Rydberg blockade on a 27-site patch of the square lattice, at detuning Δ = −1

27 atoms sit on a square grid of spacing 1 (dots are empty):
  .  .  .  1  .  .
  .  2  3  4  5  6
  .  7  8  9 10 11
 12 13 14 15 16 17
  . 18 19 20 21 22
  . 23 24 25 26 27
A radius of 2.1 blockades 110 pairs. No such pair may be doubly excited. In units of half the Rabi frequency, H = −Σ σˣᵢ − Δk on the allowed configurations, where k counts excited atoms and Δ = −1. Bound the lowest energy E₀.

Bounds, including those on Hψ/ψ, ⟨k⟩ and the cliques' levels, are rounded outwards (lower ones down, upper ones up). Widths come from the printed bounds.

Keeping the blockade only inside the cliques {1,3,4,5,9}, {2,8}, {6,10,11,17}, {7,12,13,14,18}, {15,16,20,21}, {19,23,24,25}, {22,26,27} enlarges the space, which can only lower the energy. Each clique is then a superatom whose drive grows as √size, with lowest level −(−1 + √(1 + 4×5))/2 > −1.792, −(−1 + √(1 + 4×4))/2 > −1.562, −(−1 + √(1 + 4×3))/2 > −1.303 and −(−1 + √(1 + 4×2))/2 = −1, so E₀ ≥ −2×1.792 − 3×1.562 − 1.303 − 1 = −10.573.

Off-diagonal elements are ≤ 0, so E₀ ≥ min Hψ/ψ for any ψ > 0 (Barta). The N(k) configurations with k excitations leave at most F(k) atoms free to be excited. Take ψ = 0.4ᵏ. Then Hψ/ψ (last column) is lowest for an excited set that leaves the most free:
k | N | such a set | its free atoms | F | −k/0.4 + k − 0.4F ≥
0 | 1 | {} | {1…27} | 27 | −10.8
1 | 27 | {1} | {2,6,7,8,10…27} | 22 | −10.3
2 | 241 | {1,2} | {6,10,11,12,14…27} | 18 | −10.2
3 | 885 | {1,2,12} | {6,10,11,15,16,17,19…27} | 15 | −10.5
4 | 1362 | {1,2,6,12} | {15,16,19…27} | 11 | −10.4
5 | 856 | {1,2,6,12,23} | {15,16,20,21,22,26,27} | 7 | −10.3
6 | 219 | {1,2,6,12,15,23} | {22,26,27} | 3 | −10.2
7 | 18 | {1,2,6,12,15,22,23} | {} | 0 | −10.5
So this ψ gives E₀ ≥ −10.80. From above, ψ = 0.3ᵏ weights the rows by N×0.09ᵏ, mostly k = 0 (16.3%), k = 1 (39.7%), k = 2 (31.9%), k = 3 (10.5%) and k = 4 (1.5%). The unrounded weights give ⟨k⟩ ≥ 1.413, so E₀ ≤ −(−1 + 2/0.3)⟨k⟩ ≤ −8.00.

Now let ψ be any function of k. Barta gives E₀ ≥ −10.37 if every ratio r(k) = ψ(k+1)/ψ(k) has F(k)r(k) ≤ 10.37 + k − k/r(k−1). Rounding each down:
  r(0) = 10.37/27 → 0.384
  r(1) = (10.37 + 1 − 1/0.384)/22 → 0.398
  r(2) = (10.37 + 2 − 2/0.398)/18 → 0.408
  r(3) = (10.37 + 3 − 3/0.408)/15 → 0.401
  r(4) = (10.37 + 4 − 4/0.401)/11 → 0.399
  r(5) = (10.37 + 5 − 5/0.399)/7 → 0.405
  r(6) = (10.37 + 6 − 6/0.405)/3 → 0.518
and finally 10.37 + 7 − 7/0.518 ≈ 3.9 ≥ 0. This is a tridiagonal eigenproblem with squared off-diagonals (k+1)F(k) = 27, 44, 54, 60, 55, 42, 21. Rayleigh's upper bound replaces F(k) by its mean (k+1)N(k+1)/N(k), giving 27, 2²×241/27 ≈ 35.7, 3²×885/241 ≈ 33.0, 4²×1362/885 ≈ 24.6, 5²×856/1362 ≈ 15.7, 6²×219/856 ≈ 9.21, 7²×18/219 ≈ 4.03.

Barta's and Rayleigh's bounds, each optimized separately, with parameters counted after symmetry and widths relative to the 8.2036 that driving provably gains:
  ψ(k), from the two tridiagonal eigenvalues (7 parameters): [−10.3626, −8.0462], 28%
  a factor per excited atom (16 parameters): [−9.8860, −8.1820], 21%
  × a function of k (22 parameters, 0.2 s): [−8.8296, −8.1895], 7.8%
  × a factor per free atom (37 parameters, 0.3 s): [−8.3111, −8.2030], 1.3%
  × pair factors at distance 2 in the blockade graph (111 parameters, 4 s): [−8.2469, −8.2032], 0.53%
  eigenvector (all 3609 configurations): [−8.2037, −8.2036]

Eigenvectors also give E₀ ≥ −7.7996 at Δ = −1.25 and −8.6444 at −0.75. By concavity in Δ, the ground state's ⟨k⟩ lies between 4(8.2036 − 7.7996) = 1.616 and 4(8.6444 − 8.2036) = 1.7632.